Three-index conditions on a few orbitals: triplet RhN, (12e, 9o)

The bond length is set to 1.64 Å. H is the Coulomb Hamiltonian of 12 electrons in the 9 natural orbitals of a ³B₁ CASSCF/def2-TZVP (core potential on Rh) solution, with 6 inner orbitals (4 a₁, 1 b₁, 1 b₂) kept full. This finite model is defined by its integrals in double precision, and its lower bounds say nothing about the continuum.

Orbitals (C2v labels; main atomic weights):
1 (a₁): N 2sσ
2 (a₂): Rh 4dδ
3 (b₁): π; Rh 4d 62%, N 2p 38%
4 (a₁): σ; N 2p 49%, Rh 4d 48%
5 (b₂): π; Rh 4d 56%, N 2p 43%
6 (b₁): π*; N 2p 60%, Rh 4d 37%
7 (a₁): σ; Rh 5s 69%, Rh 4d 14%
8 (b₂): π*; N 2p 56%, Rh 4d 42%
9 (a₁): σ*; N 2p 37%, Rh 4d 30%

The determinant Φ with occupations |222221100⟩ and unpaired spins up lies at −164.0188 hartree. E is H's lowest triplet eigenvalue, in millihartree (mEh) from there, and −E will be called the correlation energy. On which orbitals must T1 and T2′ be imposed to mend the DQG lower bound?

Energy bounds are rounded outwards (lower ones down, upper ones up). The gaps and percentages that follow come from the printed numbers.

⟨H⟩ is linear in the one- and two-electron density matrices (the moments), so its minimum under conditions that every state obeys is a lower bound, here certified in interval arithmetic. The minimizing moments are called the optimum. With annihilators a, occupations n = a†a and their total N, ⟨B†B⟩ ≥ 0 for any linear combination B of monomials aa (D), a†a† (Q) or a†a (G). For aaa (T1) or a†aa (T2), the three-electron terms cancel in ⟨B†B + BB†⟩ ≥ 0. T2′ is ⟨B†B + CC†⟩ ≥ 0, where C is of type a†aa and B adds single annihilators to it. With S_z = S = 1, the sum rules are ⟨X(N↑ − 7)⟩ = ⟨X(N↓ − 5)⟩ = ⟨XS₊⟩ = 0 for X = 1 or a†a.

Full CI (858 ³B₁ functions) gives a state Ψ with the leading weights |222221100⟩ 0.869, |222201120⟩ 0.030, |222111111⟩ 0.022, |221212110⟩ 0.021, |221122101⟩ 0.014, |222021102⟩ 0.010 and occupations 1.993, 1.993, 1.952, 1.914, 1.872, 1.042, 1.014, 0.139, 0.081. Ψ proves E ≤ −175.22 and is numerically exact, so a lower bound's gap to that is its own slack. DQG gives E ≥ −189.77 in 1.3 s, a gap of 14.55 mEh, or 8.3% of the correlation energy.

Restricted to k orbitals, T1 and T2′ are matrices with one row for each operator, or C(2k,3) + 2k C(2k,2) + 2k rows. The DQG optimum, with (uncertified) occupations 1.989, 1.973, 1.938, 1.900, 1.856, 1.028, 1.028, 0.191, 0.096, violates them by over 10⁻⁵ on 10 of the 36 pairs, 48 of the 84 triples and 111 of the 126 quadruples of orbitals. An eigenvalue is the least value of a condition's mean square over B with coefficients of norm 1. Each line below adds the conditions on one of the most violated sets to DQG, or on all sets of a size at once, as separate matrices.
orbitals | rows | lowest eigenvalue | E ≥ | DQG gap closed
{3,6} | 32 | −0.0050 | −189.68 | 0.6%
{5,8} | 32 | −0.0039 | −189.73 | 0.3%
{1,5,8} | 116 | −0.0066 | −189.64 | 0.9%
{3,4,6} | 116 | −0.0052 | −189.67 | 0.7%
{3,6,9} | 116 | −0.0051 | −189.67 | 0.7%
{3,5,6,8} | 288 | −0.010 | −189.34 | 3.0%
{4,5,8,9} | 288 | −0.0092 | −189.41 | 2.5%
{1,2,5,8} | 288 | −0.0077 | −189.56 | 1.4%
{1,4,5,8} | 288 | −0.0070 | −189.49 | 1.9%
all pairs | 1152 | – | −189.60 | 1.2%

Now grow the best of those quadruples, 3, 5 [π] and 6, 8 [π*], by adding each time the orbital that exposes the lowest eigenvalue. The DQG optimum violates T1 on the set. For B = a₈↓a₈↑a₅↓ (braces are anticommutators), {B†, B} = n₅↓n₈↑n₈↓ + (1−n₅↓)(1−n₈↑)(1−n₈↓) = 1 − n₅↓ − n₈↑ − n₈↓ + n₅↓n₈↑ + n₅↓n₈↓ + n₈↑n₈↓ has the mean 0.004 in Ψ, but −0.004 in that optimum.
The DQG optimum violates T2′ on the set. Take B₁ = a†₆↓a₈↓a₈↑ and B₂ = a†₃↓a₈↑a₅↓.
rounded mean of | Ψ | DQG
{B₁†, B₁} = (1−n₆↓)n₈↑n₈↓ + n₆↓(1−n₈↑)(1−n₈↓) = n₆↓ − n₆↓n₈↑ − n₆↓n₈↓ + n₈↑n₈↓ | 0.054 | 0.058
{B₂†, B₂} = (1−n₃↓)n₅↓n₈↑ + n₃↓(1−n₅↓)(1−n₈↑) | 0.029 | 0.028
{B₁†, B₂} = −[n₈↑ + (1−n₈↑)]a†₃↓a†₈↓a₆↓a₅↓ = −a†₃↓a†₈↓a₆↓a₅↓ | 0.037 | 0.047
In the last column the cross term's size exceeds the Cauchy–Schwarz limit √(0.058×0.028) = 0.040. For B = B₁ − B₂, ⟨B†B + BB†⟩ = 0.058 + 0.028 − 2×0.047 = −0.008, against 0.009 in Ψ. With 288 rows on {3,5,6,8} (1.8 s), E ≥ −189.34: 3.0% of the DQG gap is closed.

Adding orbital 1, 2, 4, 7 or 9 would expose an eigenvalue of −0.0018, −0.0030, −0.0061, −0.00062 or −0.0031, so 4 [σ] is next. The previous optimum violates T1 on the enlarged set. For B = a₈↓a₅↓a₄↓, {B†, B} = n₄↓n₅↓n₈↓ + (1−n₄↓)(1−n₅↓)(1−n₈↓) = 1 − n₄↓ − n₅↓ − n₈↓ + n₄↓n₅↓ + n₄↓n₈↓ + n₅↓n₈↓ has the mean 0.00368 in Ψ, but −0.00013 in that optimum.
The previous optimum violates T2′ on the enlarged set. Take B₁ = a†₈↑a₆↓a₅↓, B₂ = a†₈↑a₈↓a₃↓ and B₃ = a†₄↑a₄↓a₃↓, with {B₁†, B₃} = 0.
rounded mean of | Ψ | optimum
{B₁†, B₁} = n₅↓n₆↓(1−n₈↑) + (1−n₅↓)(1−n₆↓)n₈↑ = n₈↑ + n₅↓n₆↓ − n₅↓n₈↑ − n₆↓n₈↑ | 0.0519 | 0.0677
{B₂†, B₂} = n₃↓(1−n₈↑)n₈↓ + (1−n₃↓)n₈↑(1−n₈↓) | 0.0285 | 0.0335
{B₃†, B₃} = n₃↓(1−n₄↑)n₄↓ + (1−n₃↓)n₄↑(1−n₄↓) | 0.0220 | 0.0225
{B₁†, B₂} = [(1−n₈↑) + n₈↑]a†₅↓a†₆↓a₈↓a₃↓ = a†₅↓a†₆↓a₈↓a₃↓ | −0.0365 | −0.0464
{B₂†, B₃} = [n₃↓ + (1−n₃↓)]a†₄↑a†₈↓a₈↑a₄↓ = a†₄↑a†₈↓a₈↑a₄↓ | 0.0036 | 0.0110
For B = 2B₁ + 3B₂ − B₃, the last column gives ⟨B†B + BB†⟩ = 4×0.0677 + 9×0.0335 + 0.0225 − 12×0.0464 − 6×0.0110 = −0.0280, against 0.0265 in Ψ. With 580 rows on {3,4,5,6,8} (1.9 s), E ≥ −189.09: 4.7% of the DQG gap is closed.

Adding orbital 1, 2, 7 or 9 would expose an eigenvalue of −0.0031, −0.0047, −0.0050 or −0.0074, so 9 [σ*] is next. The previous optimum violates T1 on the enlarged set. Take B₁ = a₅↓a₅↑a₄↑, B₂ = a₈↓a₈↑a₄↑ and B₃ = a₉↑a₈↑a₅↓.
rounded mean of | Ψ | optimum
{B₁†, B₁} = n₄↑n₅↑n₅↓ + (1−n₄↑)(1−n₅↑)(1−n₅↓) = 1 − n₄↑ − n₅↑ − n₅↓ + n₄↑n₅↑ + n₄↑n₅↓ + n₅↑n₅↓ | 0.8924 | 0.8712
{B₂†, B₂} = n₄↑n₈↑n₈↓ + (1−n₄↑)(1−n₈↑)(1−n₈↓) | 0.0582 | 0.0709
{B₃†, B₃} = n₅↓n₈↑n₉↑ + (1−n₅↓)(1−n₈↑)(1−n₉↑) | 0.0169 | 0.0169
{B₁†, B₂} = [n₄↑ + (1−n₄↑)]a†₅↑a†₅↓a₈↓a₈↑ = a†₅↑a†₅↓a₈↓a₈↑ | −0.1773 | −0.1915
{B₁†, B₃} = [n₅↓ + (1−n₅↓)]a†₄↑a†₅↑a₉↑a₈↑ = a†₄↑a†₅↑a₉↑a₈↑ | 0.0570 | 0.0532
{B₂†, B₃} = [n₈↑ + (1−n₈↑)]a†₄↑a†₈↓a₉↑a₅↓ = a†₄↑a†₈↓a₉↑a₅↓ | −0.0262 | −0.0321
For B = B₁ + 7B₂ + 10B₃, the last column gives ⟨B†B + BB†⟩ = 0.8712 + 49×0.0709 + 100×0.0169 − 14×0.1915 + 20×0.0532 − 140×0.0321 = −0.0757, against 0.4240 in Ψ.
The previous optimum violates T2′ on the enlarged set. Take B₁ = a†₉↑a₅↓a₅↑, B₂ = a†₉↑a₈↓a₈↑ and B₃ = a†₄↑a₈↑a₅↓.
rounded mean of | Ψ | optimum
{B₁†, B₁} = n₅↑n₅↓(1−n₉↑) + (1−n₅↑)(1−n₅↓)n₉↑ = n₉↑ + n₅↑n₅↓ − n₅↑n₉↑ − n₅↓n₉↑ | 0.8893 | 0.8694
{B₂†, B₂} = n₈↑n₈↓(1−n₉↑) + (1−n₈↑)(1−n₈↓)n₉↑ | 0.0619 | 0.0675
{B₃†, B₃} = (1−n₄↑)n₅↓n₈↑ + n₄↑(1−n₅↓)(1−n₈↑) | 0.0172 | 0.0170
{B₁†, B₂} = [(1−n₉↑) + n₉↑]a†₅↑a†₅↓a₈↓a₈↑ = a†₅↑a†₅↓a₈↓a₈↑ | −0.1773 | −0.1915
{B₁†, B₃} = −[n₅↓ + (1−n₅↓)]a†₄↑a†₅↑a₉↑a₈↑ = −a†₄↑a†₅↑a₉↑a₈↑ | −0.0570 | −0.0532
{B₂†, B₃} = −[n₈↑ + (1−n₈↑)]a†₄↑a†₈↓a₉↑a₅↓ = −a†₄↑a†₈↓a₉↑a₅↓ | 0.0262 | 0.0321
For B = B₁ + 6B₂ − 8B₃, the last column gives ⟨B†B + BB†⟩ = 0.8694 + 36×0.0675 + 64×0.0170 − 12×0.1915 + 16×0.0532 − 96×0.0321 = −0.1410, against 0.4877 in Ψ. With 1,024 rows on {3,4,5,6,8,9} (2.4 s), E ≥ −188.28: 10% of the DQG gap is closed.

Adding orbital 1, 2 or 7 would expose an eigenvalue of −0.0044, −0.0064 or −0.0093, so 7 [σ] is next. With 1,652 rows on {3,4,5,6,7,8,9} (4.0 s), E ≥ −186.13: 25% of the DQG gap is closed.

Adding orbital 1 or 2 would expose an eigenvalue of −0.0076 or −0.0073, so 1 [N 2sσ] is next. With 2,496 rows on {1,3,4,5,6,7,8,9} (8.3 s), E ≥ −181.32: 58% of the DQG gap is closed.

Orbital 2 [Rh 4dδ] comes last. With 3,588 rows on {1,2,3,4,5,6,7,8,9} (21 s), E ≥ −177.69: 83% of the DQG gap is closed, and 2.47 mEh (1.4% of the correlation energy) is left.

So 8 of the 9 orbitals, with 70% of the rows, bring 70% of what all 9 gain.